Zero-point energy of ⁹Be³²S from local energies

The ¹Σ⁺ state of ⁹Be³²S, not rotating, is modelled in cm⁻¹ on the whole line by

H = −6.138 d²/dx² + V, V = 37400y² + 900y³ + 900y⁴, y = 1 − e⁻ˣ < 1.

Here x = 1.6(r − 1.769) for a bond length r in Å, and the reduced mass 7.0305 u gives the kinetic coefficient K = 6.138. V was fitted to CCSD(T)/def2-TZVPP energies from 1.51 to 2.14 Å (rms error 3 cm⁻¹ about its unrounded minimum) and made to keep a single well outside that range; the rounded numbers define H.

Enclose the lowest eigenvalue E₀, and test the spectroscopic formulas for ⁹Be³²S against it. All claims are about this model, not about experiment.

Bounds, including any figure marked "at least", are rounded outwards (lower ones down, upper ones up). Slacks and percentages come from the printed numbers.

Expanding, V = 37400(x² − 0.9759x³ + 0.5713x⁴ + …). Perturbation theory then gives levels Y₀₀ + ωₑ(v + ½) − ωₑxₑ(v + ½)², with ωₑ = 2√(6.138·37400) = 958.250907, ωₑxₑ = 5.701547 and Dunham's constant Y₀₀ = 0.036149.

A Morse curve D(y − η)² has levels (2v + 1)√(KD)(1 − η) − K(v + ½)². With D = 37192 and η = −0.00012, V minus that curve is about −0.0005356 − 8.926y + 208y² + 900y³ + 900y⁴, which is at least −0.09 (lowest at y = 0.019). So

E₀ ≥ √(6.138·37192)·1.00012 − 6.138/4 − 0.09 ≥ 476.2.

For A = d/dx + W(y), H = K A†A + U with U = V − KW² + K(1 − y)dW/dy, so E₀ ≥ min U. A linear W repeats the Morse comparison. A term wy² in W would cancel the 900y³ at w ≈ 0.939, and keeps U bounded below for |w| < √(900/6.138) = 12.1. Take

W = −0.48797 + 78.065y + 0.94y²,
U ≈ 477.7014 + 0.01078y − 11.77y² − 0.8264y³ + 894.6y⁴.

U has minima 477.6623 at y = −0.081 and 477.6632 at y = 0.081, so E₀ ≥ 477.662. That removes 95% of the Morse bound's slack. It is still 0.074 under the best upper bound below, 477.735760. In an uncertified grid solution the discarded K⟨A†A⟩ accounts for 3.1×10⁻⁵ cm⁻¹, and the rest is the mean of U above the bound.

From above, take φ = exp(−77.62x − 78.1e⁻ˣ). Integrating by parts, 156.2⟨yⁿ⁺¹⟩ = (0.96 − n)⟨yⁿ⟩ + n⟨yⁿ⁻¹⟩, so ⟨y⟩ = 0.006146, ⟨y²⟩ = 0.00640047478, ⟨y³⟩ = 3.6078×10⁻⁵ and ⟨y⁴⟩ = 0.000122457. The kinetic energy is 6.138·77.62/2, and

E₀ ≤ ⟨H⟩ ≈ 238.215780 + 239.377757 + 0.032471 + 0.110212, at most 477.73622.

The local energy Hφ/φ ≈ 477.96 − 19.18y − 39.41y² + 900y³ + 900y⁴ has variance σ² = 1.2503. Also V ≥ 37200(y + 0.0002)² − 1, which puts E₁ above 1419. Temple's inequality, E₀ ≥ ⟨H⟩ − σ²/(E₁ − ⟨H⟩), then lowers ⟨H⟩ by 1.2503/(1419 − 477.73622) ≈ 0.001328, to E₀ ≥ 477.73489.

Now multiply φ by a polynomial F(y). Any positive ψ gives Barta's bound E₀ ≥ min Hψ/ψ, which is the factorization with W = −ψ′/ψ; a linear program chooses F for it. Temple's bound uses the F of lowest energy (Ritz's). Each slack is the distance below 477.735760, relative to the anharmonic shift |E₀ − ωₑ/2| = 1.39.

degree ≤ | Barta | slack | Temple | slack | Ritz (upper) | time
0 | 374.8 | 7410% | 477.73489 | 0.063% | 477.73622 | 200 ms
2 | 476.74 | 72% | 477.73497 | 0.057% | 477.73617 | 400 ms
4 | 477.59 | 10% | 477.735756 | 0.00029% | 477.735761 | 500 ms
6 | 477.7327 | 0.22% | 477.735759 | 7.2×10⁻⁵% | 477.735760 | 700 ms
8 | 477.73561 | 0.011% | 477.735759 | 7.2×10⁻⁵% | 477.735760 | 1.6 s

Barta's certificate for degree ≤ 6 is F = 1 + 0.0081388y + 0.018956y² − 0.2965y³ − 0.4595y⁴ − 0.335y⁵ + 0.064y⁶. Its local energy dips to 477.73281 at y = −0.163, 477.73270 at y = −0.017 and 477.73271 at y = 0.117, while φ has an rms width of 0.080 in y. Sturm's theorem shows that neither F nor (H − 477.7327)(Fφ)/φ has a root with y ≤ 1.

Barta's bound passes Temple's for φ alone at degree 8. For ⁹Be³²S the best enclosure is 477.735759 ≤ E₀ ≤ 477.735760 cm⁻¹. Hence ωₑ/2 = 479.13 is too high by at least 1.3, ωₑ/2 − ωₑxₑ/4 = 477.7001 is too low by at least 0.035 and ωₑ/2 − ωₑxₑ/4 + Y₀₀ = 477.736216 is too high by at least 0.00045.

Gaps and ratios use the printed bounds unless stated. Intermediate decimals and uncertified values are each rounded from full precision. The final lower bound is the table's at degree 6, and the worked certificates are lower rungs.